Ground-state bootstrap of a Kerr oscillator with one-photon driving

A bosonic mode a has, with no cut-off on the number of quanta,
  H = a†²a² − 4a†a − 0.25(a† + a) − 0.1(a†³a + a†a³).
Bound its lowest eigenvalue E₀ on both sides.

Bounds, including derived ones, are rounded outwards (lower ones down, upper ones up). Widths and growth factors come from the printed numbers, and keep two significant digits.

Means are taken in a ground state, averaged over complex conjugation, so they are real. The equation of motion is
  [a, H] = −0.3a†²a + 2a†a² − 0.1a³ − 4a − 0.25
For y(m, n) = ⟨a†ᵐaⁿ⟩, stationarity is the recursion
  −0.1(m − 3n) y(m + 2, n) + 2(m − n) y(m + 1, n + 1) − 0.1(3m − n) y(m, n + 2) + 0.3n(n − 1) y(m + 1, n − 1) + (m − n)(m + n − 5) y(m, n) − 0.3m(m − 1) y(m − 1, n + 1) + 0.25n y(m, n − 1) − 0.25m y(m − 1, n) + 0.1n(n − 2)(n − 1) y(m, n − 2) − 0.1m(m − 2)(m − 1) y(m − 2, n) = 0
Some of its first cases, as ⟨[O, H]⟩ = 0, are
  O = a: −0.1⟨a³⟩ + 1.7⟨a†a²⟩ − 4⟨a⟩ − 0.25 = 0
  O = a²: −0.2⟨a⁴⟩ + 4⟨a†a³⟩ − 0.6⟨a†²a²⟩ − 6⟨a²⟩ − 0.6⟨a†a⟩ − 0.5⟨a⟩ = 0
  O = a†a²: 0.1⟨a†a⁴⟩ + 1.5⟨a†²a³⟩ − 2.6⟨a†a²⟩ + 0.25⟨a²⟩ − 0.5⟨a†a⟩ = 0
  O = a³: −0.3⟨a⁵⟩ + 6⟨a†a⁴⟩ − 0.9⟨a†²a³⟩ − 6⟨a³⟩ − 1.8⟨a†a²⟩ − 0.75⟨a²⟩ − 0.6⟨a⟩ = 0
No operator lowers the ground energy, so ⟨O†[H, O]⟩ ≥ 0:
  O = a: 0.4⟨a†a³⟩ − 2⟨a†²a²⟩ + 4⟨a†a⟩ + 0.25⟨a⟩ ≥ 0
  O = a†: −0.4⟨a†a³⟩ + 2⟨a†²a²⟩ − 0.6⟨a²⟩ − 0.25⟨a⟩ − 4 ≥ 0
  O = a†a: 0.4⟨a†a³⟩ + 0.25⟨a⟩ ≥ 0
  O = a²: 0.8⟨a†²a⁴⟩ − 4⟨a†³a³⟩ + 0.6⟨a†a³⟩ + 6⟨a†²a²⟩ + 0.5⟨a†a²⟩ ≥ 0
  O = a†²: −0.8⟨a†²a⁴⟩ + 4⟨a†³a³⟩ − 4.6⟨a†a³⟩ + 18⟨a†²a²⟩ − 0.5⟨a†a²⟩ − 4.8⟨a²⟩ − ⟨a⟩ − 12 ≥ 0

For a short certificate, H equals −7.2 + v†Gv, where the positive pivots of G's Gaussian elimination show that it is a sum of squares:
  v = (a†a, a†², a, a†, 1), G = [0.9857, −0.1, 0.1691, −0.185, −2.6; −0.1, 0.0143, 0, 0.0159, 0.237; 0.1691, 0, 0.1154, −0.037, −0.585; −0.185, 0.0159, −0.037, 0.0417, 0.4882; −2.6, 0.237, −0.585, 0.4882, 7.1297], pivots ≈ 0.99, 0.0042, 0.016, 0.0022, 0.030
So E₀ ≥ −7.2.

By themselves, squares O†O with O above degree 2 add nothing, since their leading terms can't cancel. They count in the rows that impose both ⟨O†O⟩ ≥ 0 and ⟨O†[H, O]⟩ ≥ 0. The table has the least and greatest ⟨H⟩ that the constraints allow, for all O up to a degree, from exactly checked semidefinite duals. The width between them is relative to 1.20, the best upper bound's gain over the best coherent state, whose energy is about −5.798.

constraints | free moments | lower | upper | width | seconds
squares only | 8 | −7.041 | none | — | 0.01
both, degree 2 | 9 | −7.041 | −2.171 | 4.1 | 0.03
both, degree 3 | 12 | −7.013 | −6.326 | 0.57 | 0.05
both, degree 4 | 15 | −6.99662 | −6.935 | 0.051 | 0.06
both, degree 5 | 18 | −6.99641760 | −6.99641758 | 1.7×10⁻⁸ | 0.2

A trial state with 70 oscillator states gives E₀ ≤ −6.99641759. With constraints left out at degree 4, each bound's distance from the opposite end of the best interval, [−6.99641760, −6.99641759], grows by the factor in brackets:

restriction | lower | upper
O above degree 2 only annihilates | −7.022 (×130) | −2.568 (×72)
O above degree 2 has at most one creation operator | −7.011 (×72) | −5.084 (×31)
⟨O†[H, O]⟩ ≥ 0 only to degree 3, stationarity kept | −6.99672 (×1.5) | −6.880 (×1.9)
⟨O†O⟩ only to degree 3 | −7.010 (×67) | −6.616 (×6.2)

With ⟨H⟩ at most the trial state's energy, the constraints bound other means, beside uncertified values.

mean of | certified at degree 4 | an optimum with squares only
a†a | [2.814, 2.828] | 2.83
a†²a² | [5.799, 5.858] | 5.74
a† + a | [2.910, 2.925] | 2.46
a†² + a² | [3.2934, 3.3025] | 3.61

The best coherent state, rounded to a = 1.6, gives E₀ ≤ −5.797. On the Fock states |1⟩, |2⟩, |3⟩, |4⟩, |5⟩,
  H = [−4, −0.25√2, −0.1√6, 0, 0; −0.25√2, −6, −0.25√3, −0.4√3, 0; −0.1√6, −0.25√3, −6, −0.5, −0.6√5; 0, −0.4√3, −0.5, −4, −0.25√5; 0, 0, −0.6√5, −0.25√5, 0],
and the vector (0.19, 0.85, 1, 0.42, 0.23) gives E₀ ≤ −6.926. The ratio ⟨a†²a²⟩/⟨a†a⟩² is in [0.725, 0.740], so the number distribution is narrower than Poisson's.